A one-dimensional mixture of four Bose gases with contact repulsion

Spinless particles fill an infinite line, with ħ = 1, total density 1 and pair potentials λc δ(x − x′). We bound the ground-state energy per particle, E, at λ = 0.02, 0.1, 0.5 and 10.

Species | Density | Mass | c with A | c with B | c with C | c with D
A (boson) | 0.4 | 1 | 6 | 4 | 0 | 2
B (boson) | 0.3 | 2 | 4 | 8 | 2 | 1
C (boson) | 0.1 | 0.5 | 0 | 2 | 6 | 3
D (boson) | 0.2 | 1 | 2 | 1 | 3 | 3

Bounds on E and e(γ) are rounded outwards (lower ones down, upper ones up). Gaps come from the printed numbers.

A Lieb–Liniger gas of density n, inverse mass μ and coupling g has the energy density μn³e(γ)/2, with γ = g/(μn). Here e rises from γ at weak coupling to π²/3, and is enclosed from its integral equation, at the unrounded γ. The lowest state of any symmetry is bosonic, so this is a lower bound for any set of species that share μ and g. Split H into such pieces, where the μ's of those that hold a species add to at most its 1/mass, and the g's of those that hold a pair to at most its λc. The pieces' energies add to a lower bound.

λ | Piece | n | μ | g | γ | e(γ) ≥ | Energy
0.02 | ABD | 0.9 | 0.11 | 0.02 | 0.202 | 0.1661 | 0.006660
0.02 | AB | 0.7 | 0.25 | 0.06 | 0.343 | 0.2652 | 0.011370
0.02 | AD | 0.6 | 0.37 | 0.02 | 0.0901 | 0.07913 | 0.003162
0.02 | BC | 0.4 | 0.086 | 0.04 | 1.16 | 0.7163 | 0.001971
0.02 | CD | 0.3 | 0.52 | 0.02 | 0.128 | 0.1097 | 0.000770
0.02 | A | 0.4 | 0.27 | 0.02 | 0.185 | 0.1535 | 0.001326
0.02 | B | 0.3 | 0.054 | 0.04 | 2.47 | 1.202 | 0.000876
0.02 | C | 0.1 | 1.394 | 0.06 | 0.430 | 0.3224 | 0.000225
So E ≥ 0.02636. Unused coupling: CD 0.04.
0.1 | ABD | 0.9 | 0.13 | 0.1 | 0.855 | 0.56588 | 0.026814
0.1 | AB | 0.7 | 0.28 | 0.3 | 1.53 | 0.87468 | 0.042002
0.1 | AD | 0.6 | 0.35 | 0.1 | 0.476 | 0.35127 | 0.013278
0.1 | BC | 0.4 | 0.077 | 0.2 | 6.49 | 1.9824 | 0.004885
0.1 | CD | 0.3 | 0.519 | 0.1 | 0.642 | 0.45018 | 0.003154
0.1 | A | 0.4 | 0.24 | 0.1 | 1.04 | 0.65937 | 0.005064
0.1 | B | 0.3 | 0.013 | 0.2 | 51.3 | 3.0479 | 0.000535
0.1 | C | 0.1 | 1.404 | 0.3 | 2.14 | 1.0968 | 0.000770
So E ≥ 0.0965. Unused coupling: CD 0.2.
0.5 | ABD | 0.9 | 0.18 | 0.5 | 3.09 | 1.374 | 0.0901
0.5 | AB | 0.7 | 0.318 | 1.5 | 6.74 | 2.012 | 0.1097
0.5 | AD | 0.6 | 0.33 | 0.5 | 2.53 | 1.219 | 0.0434
0.5 | CD | 0.3 | 0.484 | 0.5 | 3.44 | 1.462 | 0.0096
0.5 | A | 0.4 | 0.172 | 0.5 | 7.27 | 2.071 | 0.0114
0.5 | B | 0.3 | 0.002 | 2 | 3330 | 3.285 | 0.0001
0.5 | C | 0.1 | 1.516 | 2.5 | 16.5 | 2.625 | 0.0020
So E ≥ 0.266. Unused coupling: BC 1, CD 1.
10 | ABD | 0.9 | 0.5 | 10 | 22.2 | 2.773 | 0.5054
10 | AD | 0.6 | 0.5 | 10 | 33.3 | 2.929 | 0.1582
10 | C | 0.1 | 2 | 60 | 300 | 3.246 | 0.0032
So E ≥ 0.666. Unused coupling: AA 40, AB 30, BB 70, BC 20, CD 30, DD 10.

From above, a group of species shares one Lieb–Liniger wavefunction, with μ averaged over its particles and g over its pairs. Groups that overlap are independent, and add the mean field λc n n′ for each two of their species. Separate domains divide the line; n is then the density inside one, and its energy is weighted by its share.

λ | Group | Domain (share) | n | μ | g | γ | e(γ) ≤ | Energy
0.02 | A | 1 (1) | 0.4 | 1 | 0.12 | 0.300 | 0.23608 | 0.007555
0.02 | B | 1 (1) | 0.3 | 0.5 | 0.16 | 1.07 | 0.67141 | 0.004532
0.02 | CD | 1 (1) | 0.3 | 4/3 | 1/15 | 0.167 | 0.13960 | 0.002513
Mean field adds 0.015200, so E ≤ 0.02980.
0.1 | A | 1 (0.52) | 10/13 | 1 | 0.6 | 0.780 | 0.5265 | 0.06231
0.1 | C | 1 (0.52) | 5/26 | 2 | 0.6 | 1.56 | 0.8866 | 0.00328
0.1 | B | 2 (0.48) | 0.625 | 0.5 | 0.8 | 2.56 | 1.230 | 0.03604
0.1 | D | 2 (0.48) | 5/12 | 1 | 0.3 | 0.720 | 0.4939 | 0.00857
Mean field adds 0.01250, so E ≤ 0.1227.
0.5 | A | 1 (0.54) | 20/27 | 1 | 3 | 4.05 | 1.595 | 0.1750
0.5 | C | 1 (0.54) | 5/27 | 2 | 3 | 8.10 | 2.156 | 0.0074
0.5 | B | 2 (0.46) | 15/23 | 0.5 | 4 | 12.3 | 2.449 | 0.0781
0.5 | D | 2 (0.46) | 10/23 | 1 | 1.5 | 3.45 | 1.464 | 0.0277
Mean field adds 0.0652, so E ≤ 0.354.
10 | A | 1 (0.48) | 5/6 | 1 | 60 | 72.0 | 3.115 | 0.4326
10 | C | 1 (0.48) | 5/24 | 2 | 60 | 144 | 3.201 | 0.0139
10 | B | 2 (0.29) | 30/29 | 0.5 | 80 | 155 | 3.207 | 0.2574
10 | D | 3 (0.23) | 20/23 | 1 | 30 | 34.5 | 2.941 | 0.2224
So E ≤ 0.927.

Method | λ = 0.02 | λ = 0.1 | λ = 0.5 | λ = 10
E ≥, pieces of one species (0.04 s per λ) | 0.01345 | 0.0446 | 0.097 | 0.140
E ≥, pieces of up to two species (0.1 s) | 0.02585 | 0.0930 | 0.250 | 0.463
E ≥, pieces of up to three species (0.1 s) | 0.02636 | 0.0965 | 0.266 | 0.666
E ≥, pieces of up to four species (0.1 s) | 0.02636 | 0.0965 | 0.266 | 0.666
E ≤, all independent | 0.02986 | 0.1267 | 0.508 | 8.341
E ≤, one group | 0.03114 | 0.1341 | 0.473 | 1.407
E ≤, all apart | 0.04908 | 0.1962 | 0.596 | 1.372
E ≤, best grouping | 0.02980 | 0.1227 | 0.354 | 0.927
best gap/upper bound | 12% | 21% | 25% | 28%